The Hartree–Fock weight in BiN, from energy moments

BiN has a bond of 1.90 Å, with z pointing from Bi to N. Ĥ is the Coulomb Hamiltonian of 10 electrons (20 more are frozen) in 9 orbitals: 5σ² 6σ² 7σ² 3π⁴ of Hartree–Fock (RHF) in def2-TZVP (whose core potential replaces a further 60 electrons, not counted in the labels), and the span of their 4 most occupied MP2 natural virtuals. Its rounded integrals define a finite-basis problem, not the continuum one. Energies are in mEh, with totals counted from E(RHF) = −267.902 Eh. The Fock levels are 5σ −1001, 6σ −667, 7σ −399, 3π −348, 4π 93, 8σ 356 and 9σ 843. Percentages are uncertified weights of vectors in excitations i → a of the RHF determinant (only the largest are listed).

ψ is the lowest of 1436 ¹A₁ states (in C₂v), with energy E₀. Bound w = |⟨Φ|ψ⟩|², for the RHF determinant Φ, from its Lanczos coefficients a_k (diagonal) and b_k, which encode its energy moments, and a sharp floor under the second level. Bounds are rounded outwards. Widths are taken from the printed bounds; other table entries, intermediate steps and diagnostics use unrounded values.

As exceptions, (V/D)², the share of the variance and the share of the slack come from the printed numbers.

The second ¹A₁ level (93% 3π → 4π), rounded down, is β = 21. A verified Cholesky factorization of Ĥ − β plus a rank-one term proves that only ψ lies below it (this step needs the whole matrix, and is not timed below). So w is Φ's whole weight below 21. These are the heaviest excitations in ψ, each with the norm V and mean energy D of its part of ĤΦ, and the first-order weight (V/D)² (all uncertified):
excitation | coupling V | energy D | (V/D)² | weight in ψ
3π² → 4π² | 291 | 838 | 0.12 | 0.090
7σ 3π → 4π 8σ | 259 | 1089 | 0.057 | 0.021
7σ² → 8σ² | 104 | 964 | 0.012 | 0.0044
5σ 3π → 4π 8σ | 134 | 1525 | 0.0077 | 0.0040
3π⁴ → 4π⁴ | 0 | – | 0 | 0.0037

Their V² make up 66% of the variance, b₁² = 524.26². With a₁ = 0, Cantelli's inequality gives w ≥ 21²/(21² + 524.26²) ≈ 0.0016. Next, a₂ = 1879.55, so the Ritz values are 939.775 ∓ √(939.775² + 524.26²) = −136.34 and 2015.89. As E₀ is below the first, averaging (Ĥ − 2015.89)² in Φ gives w ≤ (524.26² + 2015.89²)/2152.23² ≈ 0.937 (Gauss). For the other side, the pivots of the Lanczos matrix minus β start from d₁ = −21, with d₂ = 1879.55 − 21 + 524.26²/21 = 14946.6. Closing the chain with a* = β + b₂²/d₂ = 21 + 1063.73²/14946.6 = 96.7 makes β an eigenvalue, with the levels −512.8, 21 and 2468.1 (Gauss–Radau) and the lowest eigenvector (1, −0.9782, 1.7071). No spectrum with these moments has less weight below β (Chebyshev–Markov–Stieltjes), so w ≥ 1/(1 + 0.9782² + 1.7071²) ≈ 0.205.

Repeating this for 10 steps (8 ms to find a_k and b_k), the lowest levels also enclose E₀ (Lehmann, Ritz). The last column uses the uncertified w = 0.8496:
k | a_k | b_k | d_k | a* | E₀ ≥ | E₀ ≤ | w ≥ | w ≤ | width/(1 − w)
1 | 0 | 524 | −21 | −13067 | −13088.0 | 0 | 0.001 | 1 | 6.6
2 | 1880 | 1064 | 14947 | 97 | −512.9 | −136.3 | 0.205 | 0.937 | 4.9
3 | 2932 | 1508 | 2835 | 823 | −254.2 | −163.8 | 0.521 | 0.902 | 2.5
4 | 3415 | 1758 | 2592 | 1213 | −203.1 | −172.4 | 0.705 | 0.884 | 1.2
5 | 3580 | 1750 | 2367 | 1315 | −188.0 | −176.0 | 0.788 | 0.873 | 0.57
6 | 3191 | 1590 | 1876 | 1369 | −183.3 | −178.0 | 0.821 | 0.865 | 0.29
7 | 2959 | 1604 | 1590 | 1639 | −181.7 | −179.0 | 0.833 | 0.859 | 0.17
8 | 3976 | 2382 | 2337 | 2448 | −181.1 | −179.5 | 0.839 | 0.856 | 0.11
9 | 4934 | 1921 | 2486 | 1505 | −180.60 | −179.88 | 0.8442 | 0.8527 | 0.057
10 | 3140 | 1439 | 1635 | 1287 | −180.38 | −180.05 | 0.8467 | 0.8511 | 0.029

At k = 3, 86% of the slack is in the lower bound, whose spectrum puts 0.41 at 21. The true second level has no weight, and the heaviest excited levels have 0.026 at 105 (91% 3π² → 4π²), 0.0069 at 666 (24% 7σ² → 8σ²) and 0.015 at 930 (19% 7σ² → 8σ²), uncertified. Lowering β to −80 or −140 would leave w ≥ 0.186 or 0.008. Knowing E₀ = −180.18 would give Eckart's w ≥ 21/201.18 ≈ 0.104, and Gordon's w ≤ 1/(1 + (180.18/524.26)²) ≈ 0.895, and then [0.703, 0.872] at k = 2, [0.804, 0.862] at k = 3 and [0.831, 0.857] at k = 4.

Varying Bi–N, with new orbitals each time:
Bi–N | b₁ | a₂ | b₂ | β | w ≥ (Cantelli) | w at k = 2 | w later | heaviest excitation
1.70 Å | 506 | 1965 | 1022 | 100 | 0.037 | [0.403, 0.945] | [0.8859, 0.8910] at k = 8 | 6.5% 3π² → 4π²
1.90 Å | 524 | 1880 | 1064 | 21 | 0.001 | [0.205, 0.937] | [0.8467, 0.8511] at k = 10 | 9.0% 3π² → 4π²
2.20 Å | 541 | 1749 | 1103 | −73 | none | [0.036, 0.926] | [0.7447, 0.7495] at k = 13 | 16% 3π² → 4π²
2.60 Å | 515 | 1584 | 1113 | −162 | none | [0, 0.920] | [0.4525, 0.4563] at k = 17 | 29% 3π² → 4π²
3.00 Å | 456 | 1480 | 1098 | −185 | none | [0, 0.926] | [0.2745, 0.2788] at k = 19 | 34% 3π² → 4π²

So w falls at each step from 1.70 Å to 3.00 Å.